Delsarte–Yudin bounds for 33 particles on the sphere S³ with the attractive–repulsive power law r³ − 5r

N = 33 classical particles lie on the unit sphere in ℝ⁴, and r is the chord between two. The energy E sums r³ − 5r over all 528 pairs, and E₀ is its minimum. Particles may coincide.

Bounds are rounded outwards (lower ones down, upper ones up). Gaps and the slack on the trial come from the printed bounds.

Write r³ − 5r as f(t), with t = x·y = 1 − r²/2. The zonal polynomials of S³ are P₁ = t, P₂ = (4t² − 1)/3, P₃ = 2t³ − t, P₄ = (16t⁴ − 12t² + 1)/5, P₅ = (16t⁵ − 16t³ + 3t)/3, … By the addition theorem, each structure factor S_k = 1 + (2/33) Σ_pairs P_k(t) is a sum of squares. For h = Σ c_k P_k,
E = 544.5 c₀ − 16.5 h(1) + Σ_pairs (f − h) + 16.5 Σ_(k≥1) c_k S_k,
so E₀ ≥ 544.5 c₀ − 16.5 h(1) if h ≤ f and c₁, c₂, … ≥ 0. Numerically f = −3.69 − 0.259 P₁ + 1.82 P₂ + 0.586 P₃ + 0.319 P₄ + 0.205 P₅ + 0.145 P₆ + … The negative P₁ term rules out h = f.

Linear programs find h, and interval arithmetic proves h ≤ f. The dual optimum (uncertified) gives a particle w partners at each contact point t, and its first negative S_k shows the least degree worth trying next.
degree | t (w) with w ≥ 0.01 | f(t) | lower bound | next S_k ≤ −0.002 (k ≤ 20) | seconds
1 | 0.167 (32) | −4.303 | −2273 | S₂ = −8.5 | 0.01
2 | 0.476 (32) | −4.046 | −2137 | S₃ = −7.3 | 0.04
3 | −0.093 (14.1), 0.631 (17.9) | −4.161, −3.661 | −2049.2 | S₄ = −0.90 | 0.04
4 | −0.033 (15.3), 0.657 (16.7) | −4.217, −3.573 | −2048.6 | S₅ = −2.9 | 0.05
5 | 0.109 (19.4), 0.746 (12.6) | −4.296, −3.202 | −2040.5 | S₆ = −3.5 | 0.05
7 | −0.169 (8.5), 0.329 (14.2), 0.77 (9.2) | −4.07, −4.238, −3.079 | −2037.9 | S₈ = −0.70 | 0.05
9 | −0.166 (7.6), 0.168 (6.8), 0.453 (10), 0.793 (7.6) | −4.074, −4.303, −4.085, −2.951 | −2037.4 | S₁₅ = −0.31 | 0.05
15 | −0.158 (8), 0.199 (7.3), 0.466 (9.2), 0.794 (7.5) | −4.085, −4.301, −4.063, −2.945 | −2037.4 | S₁₆ = −0.81 | 0.06
20 | −0.165 (7.2), 0.102 (5), 0.376 (7.5), 0.499 (4.7), 0.794 (7.6) | −4.076, −4.294, −4.192, −4.002, −2.945 | −2037.4 | – | 0.08

The best of 300 descents has, numerically, 21 kinds of site, with t from −0.683 to 0.824. Its S_k start 8.7, 0.18, 0.30, 0.030, 0.16, 0.098. Its verified energy gives −2037.4 ≤ E₀ ≤ −2020.6. Random positions average −1946.4, so the correlation energy (the amount that the upper bound saves) is 74.2. Relative to the correlation energy, the gap is 340% at degree 1, 157% at 2, 39% at 3, 38% at 4, 27% at 5, 23% at 7, 23% at 9, 23% at 15 and 23% at 20.

A short certificate is exactly
h = −3.781 + 1.37 P₂ + 0.93 P₃ + 0.22 P₅ + 0.05 P₆ + 0.01 P₇,
with h ≤ f proved on 13 subintervals. It has h(1) = −1.201 against f(1) = 0, so E₀ ≥ −2039.0. Its slack on the trial is 18.4. From unrounded values, the S_k supply 51.1% of that, including S₂ (21.8%), S₃ (25.5%) and S₅ (3.3%). The table shares out the rest, assigning the trial's pairs to the nearest local minimum of f − h.
t | P₂, P₃, P₅, P₆, P₇ | f | h | pairs | share of slack
−0.16 | −0.299, 0.152, −0.139, −0.062, 0.122 | −4.082 | −4.082 | 172 | 41.6%
0.289 | −0.222, −0.241, 0.171, 0.069, −0.093 | −4.267 | −4.269 | 205 | 3.3%
0.765 | 0.447, 0.13, −0.225, −0.218, −0.123 | −3.106 | −3.109 | 151 | 4.0%

The same h gives E₀ ≥ −1.8905N² + 0.6005N for every N.
N | lower | upper
31 | −1798.2 | −1782.0
32 | −1916.7 | −1899.4
33 | −2039.0 | −2020.6
34 | −2165.1 | −2145.6
35 | −2294.9 | −2274.3